Energy bounds for the spin-½ Ising–XX chain with bonds from the substitution A → AB, B → AABA

An infinite chain has spins Sₙ of length ½ (ħ = 1). A bond of type A adds 0.25 SᶻₙSᶻₙ₊₁ to H, and one of type B adds SˣₙSˣₙ₊₁ + SʸₙSʸₙ₊₁. The letters are those of the infinite word that A → AB, B → AABA generates. Bound the ground-state energy per site, e.

Bounds are rounded outwards (lower ones down, upper ones up). Gaps come from the printed bounds.

The word begins ABAABAABABAABAABABAABAAB. The letter counts transform by [[1, 3], [1, 1]], with leading eigenvalue 1 + √3, so A and B have frequencies (3 − √3)/2 and (−1 + √3)/2. Counting longer words in the substituted ones gives theirs likewise. Share each term equally among the windows of three spins that hold it. H is the sum of the windows' operators, so e is at least the mean of their lowest levels.

bonds | frequency | operator | lowest level
AA | 2 − √3 | 0.125 Sᶻ₁Sᶻ₂ + 0.125 Sᶻ₂Sᶻ₃ | −0.0625
AB | (−1 + √3)/2 | 0.125 Sᶻ₁Sᶻ₂ + 0.5 (Sˣ₂Sˣ₃ + Sʸ₂Sʸ₃) | −√65/32 ≈ −0.2519
BA | (−1 + √3)/2 | 0.5 (Sˣ₁Sˣ₂ + Sʸ₁Sʸ₂) + 0.125 Sᶻ₂Sᶻ₃ | −√65/32 ≈ −0.2519

So e ≥ −0.2012.

On four spins equal shares give −0.1969. Shares may depend on the word, if they still add up along the chain. These optimized and rounded ones do better:

bonds | frequency | operator | lowest level
AAB | 2 − √3 | 0.25 Sᶻ₂Sᶻ₃ + 0.5 (Sˣ₃Sˣ₄ + Sʸ₃Sʸ₄) | −√17/16 ≈ −0.2577
ABA | (−1 + √3)/2 | 0 | 0
BAA | 2 − √3 | 0.5 (Sˣ₁Sˣ₂ + Sʸ₁Sʸ₂) + 0.25 Sᶻ₂Sᶻ₃ | −√17/16 ≈ −0.2577
BAB | (−5 + 3√3)/2 | 0.5 (Sˣ₁Sˣ₂ + Sʸ₁Sʸ₂) + 0.25 Sᶻ₂Sᶻ₃ + 0.5 (Sˣ₃Sˣ₄ + Sʸ₃Sʸ₄) | −√65/16 ≈ −0.5039

So e ≥ −0.1876.

On five spins equal shares give −0.1943. These optimized and rounded ones do better:

bonds | frequency | operator | lowest level
AABA | 2 − √3 | 0.1 Sᶻ₂Sᶻ₃ + 0.3 (Sˣ₃Sˣ₄ + Sʸ₃Sʸ₄) + 0.05 Sᶻ₄Sᶻ₅ | −3√17/80 ≈ −0.1546
ABAA | 2 − √3 | 0.05 Sᶻ₁Sᶻ₂ + 0.3 (Sˣ₂Sˣ₃ + Sʸ₂Sʸ₃) + 0.1 Sᶻ₃Sᶻ₄ | −3√17/80 ≈ −0.1546
ABAB | (−5 + 3√3)/2 | 0.05 Sᶻ₁Sᶻ₂ + 0.45 (Sˣ₂Sˣ₃ + Sʸ₂Sʸ₃) + 0.05 Sᶻ₃Sᶻ₄ + 0.05 (Sˣ₄Sˣ₅ + Sʸ₄Sʸ₅) | −0.2507
BAAB | 2 − √3 | 0.2 (Sˣ₁Sˣ₂ + Sʸ₁Sʸ₂) + 0.1 Sᶻ₂Sᶻ₃ + 0.1 Sᶻ₃Sᶻ₄ + 0.2 (Sˣ₄Sˣ₅ + Sʸ₄Sʸ₅) | −√17/20 ≈ −0.2062
BABA | (−5 + 3√3)/2 | 0.05 (Sˣ₁Sˣ₂ + Sʸ₁Sʸ₂) + 0.1 Sᶻ₂Sᶻ₃ + 0.45 (Sˣ₃Sˣ₄ + Sʸ₃Sʸ₄) + 0.05 Sᶻ₄Sᶻ₅ | −0.2516

So e ≥ −0.1874.

From above, cut the chain into blocks in symmetrized ground states, so that cut bonds average to zero. For example, open blocks have ground energies −0.063 for A, −0.500 for B, −0.566 for AAB, −0.515 for ABA and −1.002 for BAB. Optimized cuts give e ≤ −0.1829 for blocks of up to 2 spins, −0.1852 for 4, −0.1856 for 6, −0.18594 for 8, −0.18617 for 10, −0.18628 for 12 and −0.18637 for 14. With up to six, the main blocks are BAABA (51% of the spins), ABAAB (29%) and BAB (20%). After 7 substitutions A and B become blocks of 896 and 1552 spins that tile the chain with the frequencies of A and B. On them, matrix-product states of bond dimension 16 have energies of at most −166.85 and −289.68, so the mean energy over the mean length gives e ≤ −0.18643.

In the optimized lower bounds below, each window may pass to the next any operator on their common spins, which can beat the shares printed above. A gap is the distance to −0.18643, as a fraction of |e| ≈ 0.18643.

spins | words | equal shares | gap | optimized | gap | time
3 | 3 | −0.2012 | 7.9% | −0.2012 | 7.9% | 0.1 s
4 | 4 | −0.1969 | 5.6% | −0.1876 | 0.63% | 0.2 s
5 | 5 | −0.1943 | 4.2% | −0.18734 | 0.49% | 0.4 s
6 | 6 | −0.1928 | 3.4% | −0.18668 | 0.13% | 0.8 s
7 | 7 | −0.1918 | 2.9% | −0.18668 | 0.13% | 5 s

Hence −0.18668 ≤ e ≤ −0.18643. The lower bound comes from the optimized windows of six spins in this table, by a separate certificate that is not printed.